Quantum free energy of three quartic wells in a row at T = 1

With ħ and Boltzmann's constant 1, H = (p_x² + p_y² + p_z²)/2 + V on the whole of space, and V = −(1/2)xy − (1/2)yz + x⁴ + y⁴ + z⁴. Bound F = −T ln Z, where Z = tr e^(−H/T).

Bounds are rounded outwards (lower ones down, upper ones up), and the gaps between them come from the printed numbers, unless stated otherwise.

Take a Gaussian state centred at 0 with covariances [8/25, 1/25, 0; 1/25, 8/25, 1/25; 0, 1/25, 8/25] in position and [15/11, −1/11, 0; −1/11, 15/11, −1/11; 0, −1/11, 15/11] in momentum. By Wick, ⟨x⁴⟩ ≈ 0.3072, ⟨y⁴⟩ ≈ 0.3072, ⟨z⁴⟩ ≈ 0.3072, ⟨xy⟩ ≈ 0.0400 and ⟨yz⟩ ≈ 0.0400, so ⟨H⟩ ≈ 2.045455 + 0.307200 + 0.307200 + 0.307200 − 0.020000 − 0.020000 ≈ 2.927055. The covariances' product has eigenvalues (n + ½)² = (118 − 7√2)/275, 24/55, (118 + 7√2)/275, and those Bose occupations give the entropy S = Σ[(n + 1)ln(n + 1) − n ln n] ≈ 1.370952. Any state has ⟨H⟩ − TS ≥ F (Gibbs–Bogoliubov), so F ≤ 1.5562.

Oscillator states |n,m,l⟩ of frequencies 2, 2 and 2 have ⟨H⟩ = (3/8)n² + (3/8)m² + (3/8)l² + (11/8)n + (11/8)m + (11/8)l + 33/16, whose lowest values are 2.063, 3.813, 3.813, 3.813, 5.563, 5.563, 5.563. By Peierls's inequality their Boltzmann factors sum to at most Z, so all those with n, m, l ≤ 9 together give F ≤ 1.5442.

From below, V = (6/5)x² − (1/2)xy + (6/5)y² − (1/2)yz + (6/5)z² − 27/25 + P with P = (x² − 3/5)² + (y² − 3/5)² + (z² − 3/5)² ≥ 0. Dropping P lowers every level, and leaves a harmonic well with floor −27/25, Hessian [12/5, −1/2, 0; −1/2, 12/5, −1/2; 0, −1/2, 12/5] and ω² = (24 − 5√2)/10, 12/5, (24 + 5√2)/10. The floor plus Σ T ln(2 sinh(ω/2T)), about −1.0800 + 0.3328 + 0.5358 + 0.6931, gives F ≥ 0.4817.

Another split, picked for its gap in a larger basis, is V = (10/3)x² − (1/2)xy + (10/3)y² − (1/2)yz + (10/3)z² − 25/3 + P with P = (x² − 5/3)² + (y² − 5/3)² + (z² − 5/3)². Now keep P, and let Π project on the harmonic well's states of few quanta. The levels of ΠHΠ bound F from above. Replacing P by the smaller PΠ(ΠPΠ)⁻¹ΠP (Bazley–Fox) bounds it from below, and changes only finitely many harmonic levels, so the rest sum exactly. Gaps are relative to the estimated mean energy above V's minimum, Δ ≈ 3.05.
quanta | states | F ≥ | F ≤ | gap/Δ | time
1 | 4 | −1.365 | 1.840 | 105% | 0.01 s
2 | 10 | 0.298 | 1.585 | 42% | 0.02 s
3 | 20 | 1.193 | 1.494 | 9.9% | 0.02 s
4 | 35 | 1.398 | 1.464 | 2.2% | 0.04 s
6 | 84 | 1.4406 | 1.4464 | 0.19% | 0.1 s
8 | 165 | 1.44303 | 1.44374 | 0.023% | 0.4 s
11 | 364 | 1.443288 | 1.443323 | 0.0011% | 1 s
14 | 680 | 1.4432993 | 1.4433013 | 6.6×10⁻⁵% | 5 s
With 20 states the first levels lie in [1.97, 2.01], [3.47, 3.55], [3.68, 3.76], [3.88, 3.95], [4.40, 5.52], [4.69, 5.69], [4.83, 5.87]. With the first split, 84 states would leave an unrounded gap of 1.1% of Δ. That split's harmonic bound beats the first row's lower bound.

These are the bounds on F over a range of temperatures, with each simple method's parameters chosen anew.
T | harmonic: F ≥ | 680 states | Gaussian: F ≤ | Peierls: F ≤
2 | −2.422 | [−0.847, −0.846] | −0.585 | −0.657
1 | 0.481 | [1.443, 1.444] | 1.557 | 1.545
1/2 | 1.250 | [1.941, 1.942] | 1.998 | 2.006
1/4 | 1.376 | [1.990, 1.991] | 2.035 | 2.044